Is there a gap in a qutrit chain with the moves 02 ↔ 11 ↔ 20 and 12 ↔ 21?

Each site of an infinite chain has the states |0⟩, |1⟩, |2⟩, and H = Σhᵢ, where hᵢ acts on 2 consecutive sites as P₁ + P₂ + (1/2)P₃, with orthogonal projectors on
P₁: |02⟩ − 2|11⟩ + 2|20⟩
P₂: |12⟩ − |21⟩
P₃: the span of |01⟩, |10⟩, |22⟩
Bound Δ, the infimum of the positive spectrum over all finite defects and domain walls between zero-energy states.

All bounds are rounded outwards (lower ones down, upper ones up). The percentage width comes from the printed bounds, as does the percentage after “at least”, which is rounded down.

The moves conserve the count N(1) + 2N(2). Up to period 3, the repeating pattern on which no term acts is 0.

Upper bounds. H maps a finite defect in such patterns only to other shapes and positions of it, and any positive level among these is at least Δ (z is the Bloch phase per step, tried at ±1). A search of hundreds of defects for low levels gave these examples:
- …000 1 000… cannot move. On it H = 1.
- …000 2 000… and …000 11 000… form a closed class, which travels in steps of 1. On it 9H = [[5+2z+2z⁻¹,−2−4z⁻¹], [−2−4z,13]]. At z = −1 the lowest level is (7 − 2√10)/9 ≤ 0.0750495.

On 3 sites, h₁+h₂ splits the strings on which it acts into connected classes:
001 (and 1 more with this spectrum): 1/2
002 011 020 110 200: [[2,−4,4,0,0], [−4,17,−8,0,0], [4,−8,10,−4,4], [0,0,−4,17,−8], [0,0,4,−8,8]]/18, characteristic polynomial x(18x² − 23x + 3)(18x² − 31x + 7), eigenvalues 0, (23 − √313)/36, (31 − √457)/36, (23 + √313)/36, (31 + √457)/36
010 (and 2 more with this spectrum): 1
012 021 102 111 120 201 210: [[18,−9,0,0,0,0,0], [−9,11,0,−4,0,4,0], [0,0,11,−4,4,0,0], [0,−4,−4,16,−8,−8,0], [0,0,4,−8,17,0,−9], [0,4,0,−8,0,17,0], [0,0,0,0,−9,0,18]]/18, characteristic polynomial 5184x⁷ − 31104x⁶ + 73856x⁵ − 88640x⁴ + 57040x³ − 19328x² + 3159x − 192, eigenvalues 0.151, 0.245, 0.425, 0.784, …
022 112 121 202 211 220: [[11,−4,0,4,0,0], [−4,17,−9,−8,0,0], [0,−9,18,0,−9,0], [4,−8,0,10,−4,4], [0,0,−9,−4,17,−8], [0,0,0,4,−8,17]]/18, characteristic polynomial (2x − 1)(x − 1)(648x⁴ − 2268x³ + 2254x² − 537x + 4), eigenvalues 0.00770, 0.335, 1/2, 1, …
122 212 221: [[2,−1,0], [−1,2,−1], [0,−1,2]]/2, characteristic polynomial (x − 1)(2x² − 4x + 1), eigenvalues (2 − √2)/2, 1, (2 + √2)/2

Lower bounds. Let εₘ be the least nonzero level of m consecutive terms with open ends. Terms more than 1 apart commute, so their products are ≥ 0, and ‖h‖ ≤ 1. Squaring the block and adding its translates, as Knabe did, then gives Δ ≥ (mεₘ − 1)/(m − 1), which no length below makes positive. More flexibly, a semidefinite program makes Σᵢⱼhᵢhⱼ/(m − |i − j|) − γΣhᵢ/m + Y⊗1 − 1⊗Y ≥ 0 on the block, where Y acts on the excited states of m − 1 terms, within each class of strings that they connect. Over all translates Y cancels and only distant products are missing, so H² ≥ γH and Δ ≥ γ.
m | largest matrix | εₘ ≥ | in the class of | unknowns in Y | γ | seconds
2 | 7 | 0.00769 | 022 | 5 | fails (≈ −0.85) | 0.02
3 | 19 | 0.1079 | 0122 | 70 | 0.0750493 | 0.06
4 | 51 | 0.1150 | 00002 | – | not run | 0.01
5 | 141 | 0.1055 | 000002 | – | not run | 0.05

What mattered at m = 3. Each version of that inequality is limited by a worst block state (uncertified), whose products at distance 0, 1, … add up to about the best γ, in units of its energy. With Y = 0 it has 38, 49, 13% of its energy on successive terms, whereas Y forces equal shares.
version | % of its energy in the leading parts of h | products by distance | γ
Y = 0 | P₃: 53, P₁: 40, P₂: 7 | 0.737, −0.917, 0.029 | none
no products beyond distance 1 | P₃: 52, P₁: 48 | 0.740, −0.879 | none
full | P₁: 66, P₃: 34 | 0.8291, −0.9250, 0.1709 | 0.0750493

So 0.0750493 ≤ Δ ≤ 0.0750495, a width of under 0.001% of the upper bound. The level ε₅ exceeds Δ by at least 40%.